Power iteration with two-sided bounds for two electrons on a strip of three triangles

The bonds ⟨ij⟩ are 1–2, 1–3, 2–3, 2–4, 3–4, 3–5, 4–5. An up and a down electron hop with amplitude −t, and have energy U on the same site and V on bonded sites. Enclose the lowest eigenvalue E₀ for
  (a) t = 2; U = −8; V = −1
  (b) t = 1; U = −2; V = 3
  (c) t = 2 on 1–2, 4–5 and 1 elsewhere; U = −8; V = −2

Bounds are rounded outwards (lower ones down, upper ones up). Percentages come from the rounded numbers as printed.

(a) Let ψ depend on the particles' sites, in the order named. No off-diagonal element is positive, so by Perron–Frobenius some ground state is nonnegative and has every symmetry. Up to the site permutation (1 5)(2 4), and exchanging the electrons, the amplitudes (with their weights) are ψ₁ on [1,1] (2), ψ₂ on [1,2] (4), ψ₃ on [1,3] (4), ψ₄ on [1,4] (4), ψ₅ on [1,5] (2), ψ₆ on [2,2] (2), ψ₇ on [2,3] (4), ψ₈ on [2,4] (2), ψ₉ on [3,3] (1). The weight w counts the configurations that share an amplitude. H is symmetric for the squared norm Σ wψ², and ⟨H⟩ = Σ wψ(Hψ)/Σ wψ². On the amplitudes, H acts as
  (Hψ)₁ = −8ψ₁ − 4ψ₂ − 4ψ₃
  (Hψ)₂ = −2ψ₁ − ψ₂ − 2ψ₃ − 2ψ₄ − 2ψ₆ − 2ψ₇
  (Hψ)₃ = −2ψ₁ − 2ψ₂ − ψ₃ − 2ψ₄ − 2ψ₅ − 2ψ₇ − 2ψ₉
  (Hψ)₄ = −2ψ₂ − 2ψ₃ − 2ψ₅ − 2ψ₇ − 2ψ₈
  (Hψ)₅ = −4ψ₃ − 4ψ₄
  (Hψ)₆ = −4ψ₂ − 8ψ₆ − 4ψ₇ − 4ψ₈
  (Hψ)₇ = −2ψ₂ − 2ψ₃ − 2ψ₄ − 2ψ₆ − 3ψ₇ − 2ψ₈ − 2ψ₉
  (Hψ)₈ = −4ψ₄ − 4ψ₆ − 4ψ₇ − ψ₈
  (Hψ)₉ = −8ψ₃ − 8ψ₇ − 8ψ₉

For any positive ψ, E₀ lies between the least and the greatest ratio Hψ/ψ (Collatz–Wielandt), taken entry by entry. A well-chosen constant minus H amplifies the ground state. Apply −2 − H repeatedly, removing common factors. Each row gives valid bounds, rounded outwards, with the first entry that sets each, and the best are kept:
ψ | Hψ | least ratio | greatest ratio
(1, 1, 1, 1, 1, 1, 1, 1, 1) | (−16, −11, −13, −10, −8, −20, −15, −13, −24) | −24.0000 (ψ₉) | −8.0000 (ψ₅)
(14, 9, 11, 8, 6, 18, 13, 11, 22) | (−192, −137, −155, −100, −76, −276, −197, −167, −368) | −16.7273 (ψ₉) | −12.5000 (ψ₄)
(164, 119, 133, 84, 64, 240, 171, 145, 324) | (−2320, −1703, −1985, −1264, −868, −3660, −2603, −2125, −5024) | −15.5062 (ψ₉) | −13.5625 (ψ₅)
The last ψ has ⟨H⟩ = −8944694/596798 ≤ −14.9878.

Hence −15.5062 ≤ E₀ ≤ −14.9878, a gap of 7.4% of the trial energy's depth below the best unsymmetrized configuration (at −8). Numerically (uncertified) E₀ ≈ −15.0177, so the lower bound has 94% of the slack.

(b) Now
  (Hψ)₁ = −2ψ₁ − 2ψ₂ − 2ψ₃
  (Hψ)₂ = −ψ₁ + 3ψ₂ − ψ₃ − ψ₄ − ψ₆ − ψ₇
  (Hψ)₃ = −ψ₁ − ψ₂ + 3ψ₃ − ψ₄ − ψ₅ − ψ₇ − ψ₉
  (Hψ)₄ = −ψ₂ − ψ₃ − ψ₅ − ψ₇ − ψ₈
  (Hψ)₅ = −2ψ₃ − 2ψ₄
  (Hψ)₆ = −2ψ₂ − 2ψ₆ − 2ψ₇ − 2ψ₈
  (Hψ)₇ = −ψ₂ − ψ₃ − ψ₄ − ψ₆ + 2ψ₇ − ψ₈ − ψ₉
  (Hψ)₈ = −2ψ₄ − 2ψ₆ − 2ψ₇ + 3ψ₈
  (Hψ)₉ = −4ψ₃ − 4ψ₇ − 2ψ₉

Apply 2 − H repeatedly:
ψ | Hψ | least ratio | greatest ratio
(1, 1, 1, 1, 1, 1, 1, 1, 1) | (−6, −2, −3, −5, −4, −8, −4, −3, −10) | −10.0000 (ψ₉) | −2.0000 (ψ₂)
(8, 4, 5, 7, 6, 10, 6, 5, 12) | (−34, −24, −28, −26, −24, −50, −31, −31, −68) | −6.2000 (ψ₈) | −3.7142 (ψ₄)
(50, 32, 38, 40, 36, 70, 43, 41, 92) | (−240, −145, −179, −190, −156, −372, −227, −183, −508) | −5.5218 (ψ₉) | −4.3333 (ψ₅)
(340, 209, 255, 270, 228, 512, 313, 265, 692) | (−1608, −1063, −1287, −1270, −1050, −2598, −1577, −1395, −3656) | −5.2833 (ψ₉) | −4.6052 (ψ₅)
The last ψ has ⟨H⟩ = −13049306/2597070 ≤ −5.0246.

Hence −5.2833 ≤ E₀ ≤ −5.0246, a gap of 8.6% of the trial energy's depth below the best unsymmetrized configuration (at −2). Numerically E₀ ≈ −5.0376, so the lower bound has 95% of the slack.

(c) Now
  (Hψ)₁ = −8ψ₁ − 4ψ₂ − 2ψ₃
  (Hψ)₂ = −2ψ₁ − 2ψ₂ − ψ₃ − ψ₄ − 2ψ₆ − ψ₇
  (Hψ)₃ = −ψ₁ − ψ₂ − 2ψ₃ − ψ₄ − ψ₅ − 2ψ₇ − ψ₉
  (Hψ)₄ = −ψ₂ − ψ₃ − 2ψ₅ − ψ₇ − 2ψ₈
  (Hψ)₅ = −2ψ₃ − 4ψ₄
  (Hψ)₆ = −4ψ₂ − 8ψ₆ − 2ψ₇ − 2ψ₈
  (Hψ)₇ = −ψ₂ − 2ψ₃ − ψ₄ − ψ₆ − 3ψ₇ − ψ₈ − ψ₉
  (Hψ)₈ = −4ψ₄ − 2ψ₆ − 2ψ₇ − 2ψ₈
  (Hψ)₉ = −4ψ₃ − 4ψ₇ − 8ψ₉

Apply −2 − H repeatedly:
ψ | Hψ | least ratio | greatest ratio
(1, 1, 1, 1, 1, 1, 1, 1, 1) | (−14, −9, −9, −7, −6, −16, −10, −10, −16) | −16.0000 (ψ₆) | −6.0000 (ψ₅)
(12, 7, 7, 5, 4, 14, 8, 8, 14) | (−138, −86, −72, −46, −34, −172, −86, −80, −172) | −12.2858 (ψ₂) | −8.5000 (ψ₅)
(57, 36, 29, 18, 13, 72, 35, 32, 72) | (−658, −412, −324, −190, −130, −854, −393, −350, −832) | −11.8612 (ψ₆) | −10.0000 (ψ₅)
(544, 340, 266, 154, 104, 710, 323, 286, 688) | (−6244, −3931, −3008, −1709, −1148, −8258, −3679, −3254, −7860) | −11.6310 (ψ₆) | −11.0384 (ψ₅)
The last ψ has ⟨H⟩ = −40380268/3516244 ≤ −11.4839.

Hence −11.6310 ≤ E₀ ≤ −11.4839, a gap of 4.2% of the trial energy's depth below the best unsymmetrized configuration (at −8). Numerically E₀ ≈ −11.4880, so the lower bound has 97% of the slack.